Weighted clusters for the transverse-field Ising antiferromagnet on the J₁–J₂ honeycomb lattice, J = (1, 0.5), h = 1.2

Spins 1/2 with Pauli matrices X, Y, Z sit on the infinite J₁–J₂ honeycomb lattice. Its 2D cell has two sites (A1, A2), and A2(−1,0) is A2 shifted by (−1,0) cells. Each cell's nine bonds form two symmetry classes:
class 1, J₁ = 1: A1–A2, A1–A2(−1,0), A1–A2(0,−1) (first neighbours, making a connected net)
class 2, J₂ = 0.5: A1–A1(1,0), A1–A1(0,1), A1–A1(1,−1), A2–A2(1,0), A2–A2(0,1), A2–A2(1,−1) (second neighbours, making separate nets)
H = Σ J ZᵢZⱼ − h Σ Xᵢ counts each bond once, with h = 1.2. Bound the ground-state energy per site, e.

Bounds are rounded outwards (lower ones down, upper ones up). Unless stated otherwise, gaps and percentages come from the printed numbers.

Let z₁, z₂ be the means of ⟨ZZ⟩ over each class and x that of ⟨X⟩ over the sites. Then e = 1.5 z₁ + 1.5 z₂ − 1.2 x. A site's X term anticommutes with its half of its bonds, of norm 3. Their squares add, so e ≥ −√(1.2² + 3²) ≥ −3.2311.

Any state bounds e from above. These repeat a unit along the given cell vectors, perhaps with commuting or disjoint gates on top, so that interval arithmetic can evaluate them on the infinite lattice.
optimized unit | repeated by | e ≤
four unentangled spins | (1,0) (1,−2) | −1.36 + 10⁻⁶
four spins with 18 commuting gates exp(−iθSᶻSᶻ), one a bond, in local axes | (1,0) (1,−2) | −1.4324
one 16-site cluster | (3,−2) (1,2) | −1.4159
one 16-site cluster joined by three 4-site gates | (3,−2) (1,2) | −1.4558

For Anderson's cluster bound, spread one cell's total couplings, 3 for z₁, 3 for z₂ and −2.4 for x, over the matching terms in a cluster, to make an operator W. Averaged over its symmetry copies, ⟨W⟩ = 2e in the ground state, so e ≥ λ/2 for its lowest eigenvalue λ. The weights can be tuned, and other terms added with weights that cancel over equivalent places, since neither changes that average. These are six of 50 clusters tried with tuned weights, each the best trade-off of bound and simplicity in its size range, except II, picked as a weaker contrast:
I, a triangle with two of its 14 neighbours: A1, A2, A1(1,0), A1(0,1), A1(1,−1)
II, a class-2 triangle with three of its 15 neighbours: A1, A1(1,0), A1(1,−1), A2, A2(0,−1), A2(1,−1)
III, a triangle with four of its 14 neighbours: A1, A2, A1(1,0), A1(0,1), A1(1,−1), A2(0,1), A2(−1,1)
IV, A1 with seven of its nine neighbours and one further site: A1, A2, A2(−1,0), A2(0,−1), A1(−1,0), A1(0,−1), A2(−1,−1), A1(1,−1), A1(−1,1)
V, A1 with its nine neighbours and one further site: A1, A2, A2(−1,0), A2(0,−1), A1(−1,0), A1(0,−1), A2(−1,−1), A1(1,−1), A1(−1,1), A1(1,0), A1(0,1)
VI, A1 with its nine neighbours and three further sites: A1, A2, A2(−1,0), A2(0,−1), A2(1,−1), A2(−1,1), A2(−1,−1), A1(1,0), A1(−1,0), A1(0,1), A1(0,−1), A1(1,−1), A1(−1,1)

The table has certified lower bounds on e, with the number of free weights in brackets. The gap is from a row's best bound to the best trial state's energy, relative to that energy's magnitude, 1.4558.
cluster | sites | bonds by class | equal weights | tuned weights | added pair terms | added three-site terms | gap | seconds
I | 5 | 3+5 | −1.8242 | −1.6577 (6) | −1.5943 (12) | −1.5899 (23) | 9.2% | 0.1
II | 6 | 6+6 | −1.7355 | none free | none free | none free | 19% | <0.1
III | 7 | 5+8 | −1.9018 | −1.6075 (10) | −1.5397 (25) | −1.5368 (88) | 5.6% | 0.8
IV | 9 | 9+12 | −1.6257 | −1.5583 (15) | −1.5346 (50) | not run | 5.4% | 3
V | 11 | 11+17 | −1.6595 | −1.5338 (20) | −1.5177 (78) | not run | 4.3% | 24
VI | 13 | 15+21 | −1.6015 | −1.5276 (9) | −1.5136 (33) | not run | 4.0% | 38
On VI, tuned weights close 51% of the gap from −1.6015 and added pair terms 9.6%. The 5 sites of I beat the 6 of II by 0.1456.

Number the sites of VI from 1 to 13. Each row's terms share its weight evenly.
for | terms | equal weight | mean in a ground state of that W | tuned weight
z₁ | 1–2, 1–3, 1–4 | 0.6 | −0.223 | 1.76
z₁ | 2–8, 2–10, 3–9, 3–13, 4–11, 4–12 | 1.2 | −0.215 | 1.18
z₁ | 5–8, 5–12, 6–10, 6–13, 7–9, 7–11 | 1.2 | −0.276 | 0.06
z₂ | 1–8, 1–9, 1–10, 1–11, 1–12, 1–13 | 6/7 | −0.189 | 1.46
z₂ | 2–3, 2–4, 3–4 | 3/7 | −0.181 | 0.89
z₂ | 2–5, 2–6, 3–6, 3–7, 4–5, 4–7 | 6/7 | −0.252 | 0.26
z₂ | 8–10, 9–13, 11–12 | 3/7 | −0.153 | 0.34
z₂ | 8–12, 9–11, 10–13 | 3/7 | −0.210 | 0.05
x | 1 | −12/65 | 0.699 | −1.03
x | 2, 3, 4 | −36/65 | 0.732 | −1.12
x | 5, 6, 7 | −36/65 | 0.798 | −0.01
x | 8, 9, 10, 11, 12, 13 | −72/65 | 0.805 | −0.24
Equal weights let z₂ be −0.252 on 2–5 but −0.153 on the equivalent 8–10. Tuning gives these two terms the weights 0.043 and 0.11, and both means become −0.171 in a mixture of the tuned W's lowest states. With these rounded weights, interval Cholesky factorization proves W ≥ −3.0553, so e ≥ −1.5277. The table's −1.5276 comes from a separate certificate, with the weights tuned to seven decimals.

That optimum still tells apart operators that the lattice makes equivalent. Added terms equalize the sets (a), (b) and (c) in turn, each the best of up to four tried, using six of the 24 further free weights.
set | added terms | mean just before its turn | weight
(a) | Y₁Y₈, Y₁Y₁₀, Y₁Y₁₂, Y₁Y₉, Y₁Y₁₁, Y₁Y₁₃ | 0.127 | 0.08
(a) | Y₂Y₃, Y₃Y₄, Y₂Y₄ | 0.147 | 0.19
(a) | Y₂Y₅, Y₃Y₆, Y₄Y₅, Y₂Y₆, Y₃Y₇, Y₄Y₇ | 0.070 | −0.33
(a) | Y₉Y₁₃, Y₈Y₁₀, Y₁₁Y₁₂ | 0.296 | 0.1
(a) | Y₉Y₁₁, Y₈Y₁₂, Y₁₀Y₁₃ | 0.088 | −0.04
(b) | Z₁Z₅, Z₁Z₆, Z₁Z₇ | 0.074 | −0.03
(b) | Z₄Z₈, Z₄Z₉, Z₃Z₁₀, Z₃Z₁₁, Z₂Z₁₂, Z₂Z₁₃ | 0.218 | 0.03
(c) | Y₃Y₅, Y₄Y₆, Y₂Y₇ | −0.041 | 0.04
(c) | Y₉Y₁₀, Y₉Y₁₂, Y₁₀Y₁₂, Y₈Y₁₁, Y₈Y₁₃, Y₁₁Y₁₃ | −0.105 | −0.04
The twelve earlier weights are now 1.82, 1.16, 0.02, 1.4, 1.13, 0.07, 0.39, 0.01, −0.91, −1.24, 0, −0.25. With this rounding, W ≥ −3.0315, so e ≥ −1.5158, a gain of 0.0119. With unrounded weights, the three steps bring 78%, 15% and 7% of the gain. The table's −1.5136 comes from a separate certificate, with all 33 free weights tuned to seven decimals.

The best lower bound is the table's entry for VI with added pair terms, whose certificate isn't printed. So −1.5136 ≤ e ≤ −1.4558, which is 0.0958 to 0.1536 below the unentangled state's −1.36. Diagonalizing 16 sites with periods (3,−2) (1,2) gives an uncertified −1.4833.
uncertified mean | optimum of cluster VI | best trial state | difference × coefficient in e
z₁ | −0.2019 | −0.2069 | −0.0075
z₂ | −0.1537 | −0.0719 | 0.1227
x | 0.8168 | 0.8648 | −0.0576
The last column adds up to 0.0576, which differs from cluster VI's gap of 0.0578 owing to rounding.

Retuning cluster V, without added terms, at other values of h gives these bounds, beside its uncertified means:
h | e ≥ | z₁ | z₂ | x
0.45 | −1.0640 | −0.31 | −0.31 | 0.32
0.7 | −1.1761 | −0.26 | −0.26 | 0.57
0.95 | −1.3404 | −0.22 | −0.21 | 0.73
1.45 | −1.7427 | −0.17 | −0.16 | 0.86
1.7 | −1.9609 | −0.16 | −0.14 | 0.89
2.2 | −2.4143 | −0.14 | −0.11 | 0.92
Used as a trial state at another h, the original ground state has energy e + (−x)(h − 1.2), which can't be below that row's bound. Since e ≤ −1.4558, h = 2.2 gives x ≤ (−2.4143 + 1.4558)/(−1) ≤ 0.959 and h = 0.7 gives x ≥ (−1.1761 + 1.4558)/0.5 ≥ 0.559.